A Landau-level droplet of seven spin-polarized fermions at L = 45 with V₁ repulsion: bounds from smaller clusters

Seven spin-polarized fermions in the plane are restricted to one Landau level, with orbitals of angular momentum 0, 1, 2, … and total angular momentum L = 45, which leaves 733 states. A pair of relative angular momentum m (odd) has the energy V_m = 1 at m = 1 and 0 beyond. Bound the least interaction energy E.

Bounds are rounded outwards (lower ones down, upper ones up). Gaps come from the printed numbers.

The energy is Σ V_m n_m, where n_m ≥ 0 is the mean number of pairs with that m, so conditions on the n_m bound it from below. The m of the 21 pairs sum to 7/2 times the part of L that isn't in the centre of mass, so Σ m n_m ≤ 7·45/2 = 157.5, a mean m ≤ 15/2. That allows n₃ = 21, so it gives only E ≥ 0.

The guiding-centre structure factor at wave number √x is a mean square. Averaged over directions, that says S(x) = 3.5 exp(x/2) + Σ n_m L_m(x) ≥ 0, with Laguerre's L_m. With the first term rounded up, that optimum has S(1) ≈ 5.78 + 21·(−0.667) ≈ −8.2. Imposing it at 19 points up to x = 5 moves the optimum to n₃ ≈ 10.05, n₉ ≈ 6.73, n₁₁ ≈ 2.19 and n₂₁ ≈ 2.03, and gains nothing.

Clusters give another bound. Let e_k(M) be the least energy of k particles with angular momentum M. Any k of the seven have the same energy per pair as the whole, and a mean internal M ≤ 45(k − 1)/6, so the lower convex hull of e_k over all M ≤ 45 bounds that energy. Only M near the mean are listed, but the hull also takes in the others, bounded by diagonalization or by the hull for k − 1.
k = 3, mean M ≤ 15: the bound on e₃(9) is already 0, so there is no gain.
k = 4, mean M ≤ 45/2: the bound on e₄(18) is already 0, so there is no gain.
k = 5, mean M ≤ 30: the bound on e₅(30) is already 0, so there is no gain.
k = 6, mean M ≤ 75/2: for M = 33 to 42, e₆ ≥ 1.2347, 1.2347, 0.8329, 0.8329, 0.8329, 0.8329, 0.4146, 0.4146, 0.4129, 0.4129. The hull rests on M = 35 and 39, so E ≥ (21/15)·[(3/8)·0.8329 + (5/8)·0.4146] ≥ 0.80.

From above, the best single configuration, in the orbitals 0, 5, 6, 7, 8, 9, 10, has n₁, n₃, …, n₁₅ ≈ 2.65, 4.59, 3.52, 1.86, 1.54, 1.93, 2.00, 1.65 and, from all its unrounded n_m, E ≤ 2.65. Diagonalization gives 1.39, 6.34, 3.25, 1.75, 1.85, 1.97, 1.64, 1.15 and E ≤ 1.40.
bound | largest matrix | E ≥ | gap/1.40 | time
pairs | 1 | 0.00 | 100% | –
pairs and S(x) | 1 | 0.00 | 100% | 30 ms
k = 3 | 33 | 0.00 | 100% | 20 ms
k = 4 | 120 | 0.00 | 100% | 20 ms
k = 5 | 377 | 0.00 | 100% | 0.1 s
k = 6 | 1206 | 0.80 | 43% | 1 s

For L = 42 to 47, the best of these methods, rerun at each L, put E in [1.16, 2.28], [1.04, 2.17], [0.92, 2.00], [0.80, 1.40], [0.67, 1.40], [0.56, 1.40].